A moment bootstrap for the spinless t–V model on the square lattice at n = 1/2

Spinless fermions move on an infinite two-dimensional lattice. The bond vectors, in the lattice basis, are (1,0), (0,1). Each site has four bonds.

  H = Σ_bonds [−t T_ij + V q_i q_j],

with T_ij = c†_i c_j + h.c. and q_i = n_i − ½. Here t = 1 and V = 2. There are n = 1/2 fermions per site, and e is the ground-state energy per site. Which families of operators raise the lower bound on e most?

Bounds on e are rounded outwards (lower ones down, upper ones up), and a tiny safety margin can shift even round values. Gaps and percentages come from the rounded bounds.

For any operators O_a, the matrix ⟨O_a† O_b⟩ is positive semidefinite. The expectation values (moments) of a ground state averaged over the symmetries of H, particle–hole included, obey this. So the least energy of all symmetric moments that do, and that have the given density, is a lower bound, which a sum of squares certifies. Sites are named by position, so 10 is the site at (1,0). The equation of motion
  [c(11), H] = −[c(01) + c(10) + c(12) + c(21)] + 2 [q(01) + q(10) + q(12) + q(21)] c(11)
suggests which O to try.

Positive density matrices on single bonds, kept throughout, give e ≥ −3.0001. At that optimum the amplitudes g = ⟨c†_i c_j⟩ around a site have Σg² = 4 × 0.500² ≈ 1.000, above Pauli's limit ⟨n⟩(1 − ⟨n⟩) = 0.500 × 0.500 ≈ 0.250. Operators are taken from windows: those of radius 0 to 4, counted in bonds, around the sites 00 01 10 hold 3, 10, 21, 36 and 55 sites. Taking as O every c_i and c†_i in the largest window gives −1.8294. With windows of radius 0, 1, 2, 3 and 4 this bound is −2.4143, −1.8926, −1.8536, −1.8378 and −1.8294.

Upper bounds come from trial states. Uncorrelated sites, filled at random, have energy 0. A Hartree–Fock state in a doubled cell (densities that differ by up to 0.84 on equivalent sites) gives e ≤ −1.2891. Separate strips holding 9/10 of the bonds, in matrix-product states of bond dimension 50, give e ≤ −1.1966. A gap is the distance from a lower bound to −1.2891, relative to the energy 1.2891 gained over the uncorrelated sites.

Each round now tries every remaining family and keeps the best. One-site operators fill the window of radius 4, and the others that of radius 3, which has 56 bonds. Here a pair i, j is a bond; a triple i, j, k is any three connected sites; l is two bonds from i. Adjoints are included. The 7-site ρ is the density matrix of the sites 00 01 02 10 11 12 21. A ground state also has ⟨[H, O]⟩ = 0, which is tried for number-conserving O of low degree whose equation needs no new moments. Trials above a size limit were skipped. Each entry is the rise of the rounded lower bound, in percent of the distance 0.5403 from −1.8294 to the upper bound, and 0 stands for anything under 0.05.
family | new moments at first | round 1 | round 2 | round 3 | round 4
{n_i, c†_i c_j} | 128 | 51.8 | 2.2 | 1.0 | kept
c_i c_j | 49 | 0 | 0 | 0 | 0
q_i c_j | 116 | 90.2 | kept | kept | kept
q_i q_j | 49 | 0 | 0 | 0 | 0
c_i c_j c_k | 132 | 0 | 0 | 0.1 | 0.1
c†_i c_l | 253 | 0 | 0 | 0 | not tried
c_i c_l | 128 | 0 | 0 | 0 | 0
7-site ρ | 309 | 85.7 | 3.5 | kept | kept
⟨[H, O]⟩ = 0 | 0 | no equations | no equations | 0 | 0
Most of what 7-site ρ offered in round 1 is also supplied by q_i c_j. Most of what {n_i, c†_i c_j} offered in round 1 is also supplied by q_i c_j.

In the ladder each row adds to those above it. The last columns are some uncertified means at one optimum. Sums and limits use their unrounded values.
added | moments | largest matrix | seconds for this solve alone | lower bound | gap | T_ij | q_i q_j | Σg² | Pauli's limit
bonds only | 2 | 2 | <0.1 | −3.0001 | 133% | 1.000 | −0.250 | 1.000 | 0.250
c_i | 16 | 55 | <0.1 | −1.8294 | 42% | 0.415 | −0.250 | 0.172 | 0.250
q_i c_j | 132 | 167 | 0.7 | −1.3419 | 4.1% | 0.298 | −0.187 | 0.089 | 0.250
7-site ρ | 429 | 167 | 0.8 | −1.3230 | 2.6% | 0.293 | −0.184 | 0.086 | 0.250
{n_i, c†_i c_j} | 545 | 168 | 1 | −1.3176 | 2.2% | 0.291 | −0.184 | 0.084 | 0.250
c_i c_j c_k | 657 | 168 | 2 | −1.3170 | 2.2% | 0.290 | −0.184 | 0.084 | 0.250

From the bound −1.3170 after round 4, leaving out 7-site ρ costs 0.0129; c_i costs 0.0117; q_i c_j costs 0.0117; {n_i, c†_i c_j} costs 0.0055; c_i c_j c_k costs 0.0006.

The gap 0.0279 of the best bound splits among the terms of H by the difference of their uncertified means:
term | coefficient per site | mean in the bound | in the best trial state | part of the gap
T_ij | −2 | 0.290 | 0.256 | 0.068
q_i q_j | 4 | −0.184 | −0.194 | −0.040

Result: −1.3170 ≤ e ≤ −1.2891, a gap of 2.2%.